Torsional levels of 3-hydroxyisoxazole

Let φ be the N–C–O–H dihedral angle of 3-hydroxyisoxazole (SMILES Oc1ccon1). In cm⁻¹, on 2π-periodic functions,

H = −F d²/dφ² + V, F = 21.4, V = 1309 − 610 cos φ − 601 cos 2φ − 98 cos 3φ.

V was fitted to MP2/def2-TZVP energies along a relaxed scan (rms error 7 cm⁻¹), and F to the inverse reduced moment of inertia; the rounded numbers define H. Let E₀ < E₁ < … be the levels whose states are even in φ. Bound the ground level E₀ and the spacings above it, and find what they prove about the shape of 3-hydroxyisoxazole. All claims are about this model, not about experiment.

Bounds, including derived ones, the tabulated min U and any figure marked "at least", are rounded outwards (lower ones down, upper ones up). Percentages come from the printed numbers.

Between 0° and 180°, V peaks at 98° (1931.8). The well at 0° has V = 0.00 and V″ = 3896.0, so its harmonic quantum is √(2·21.4·3896.0) = 408.35 and its harmonic ground level 204.18. The well at 180° has V = 1416.00 and V″ = 912.00, so its harmonic quantum is √(2·21.4·912.00) = 197.57 and its harmonic ground level 1514.79.

For any S(φ), Barta's inequality with exp S gives E₀ ≥ min U, where U = V − 21.4(S″ + S′²). A cosine series S makes U a polynomial in cos φ, whose minimum is checked by Sturm's theorem.

S = 8.939 cos φ gives U ≈ 454.01 − 418.71 cos φ + 253.99 cos 2φ − 98.00 cos 3φ, with the minima 191.29 at 0° and 191.42 at 81°.

S = 8.608 cos φ + 0.158776 cos 2φ gives a U with the minima 197.8024 at 0° and 197.8025 at 23°.

S = 8.822332 cos φ + 0.0726838 cos 2φ + 0.014529 cos 3φ gives a U with the minima 197.81753 at 10° and 197.81757 at 31°.

cosines in S | best min U found | distance to the upper bound 197.818746, relative to the zero-point energy 198 | time
1 | 191.2 | 3.3% | 80 ms
2 | 197.802 | 0.0085% | 100 ms
3 | 197.8175 | 0.00063% | 200 ms
4 | 197.818652 | 4.7×10⁻⁵% | 200 ms

Excited levels need another argument. Keep cos mφ for m ≤ M. Within the omitted waves H ≥ 21.4m², and only the first 3 of them couple back, so a finite matrix bounds every level from below. That floor passes E₂ only from m ≈ √(1512/21.4) = 8.4. The upper ends are Ritz values, and the results after this table use M = 20. Rows that would repeat the one above are left out.

M | E₀ | E₂ | time
4 | [98, 234] | [709, 1515] | 4 ms
8 | [197.66, 198.04] | [1386, 1513] | 5 ms
12 | [197.81870, 197.81887] | [1512.253140, 1512.253209] | 8 ms
16 | [197.818745, 197.818746] | [1512.253163, 1512.253164] | 9 ms

In this table Barta's bound with 4 cosines is passed at M = 12. The lowest harmonic level, 204.18, is too high by at least 6.3.

With E₁ in [934.0169, 934.0170], the spacing E₁ − E₀ is 736.19 to 736.20. The same truncation works in the other sector, where the bounds are subtracted before rounding. Among sin mφ, the lowest level is 382.19 to 382.20 above E₀. E₀ is about 1734.0 below the lowest peak, at 98°.

Which levels belong to the well at 180°? A Ritz vector's residual, over the certified distance to the neighbouring levels, bounds the error in any probability (Davis–Kahan), here by 2×10⁻⁶. The weights from 98° to 180°, with its symmetric images, are:

level | energy | weight
E₀ | [197.818745, 197.818746] | ≤ 0.001
E₁ | [934.0169, 934.0170] | ≤ 0.001
E₂ | [1512.253163, 1512.253164] | ≥ 0.999

So E₂ is the first of these levels to lie mostly in that range, and it is below the well's rim, 1931.8. That conformer of 3-hydroxyisoxazole is 1314.4 to 1314.5 cm⁻¹ above the ground level. Against the well at 0°, the minima alone would say 1416.00, and the harmonic levels 1310.61.

Gaps and ratios use the printed bounds unless stated. Intermediate decimals and uncertified values are each rounded from full precision, but the harmonic levels and the differences between wells use the printed ones.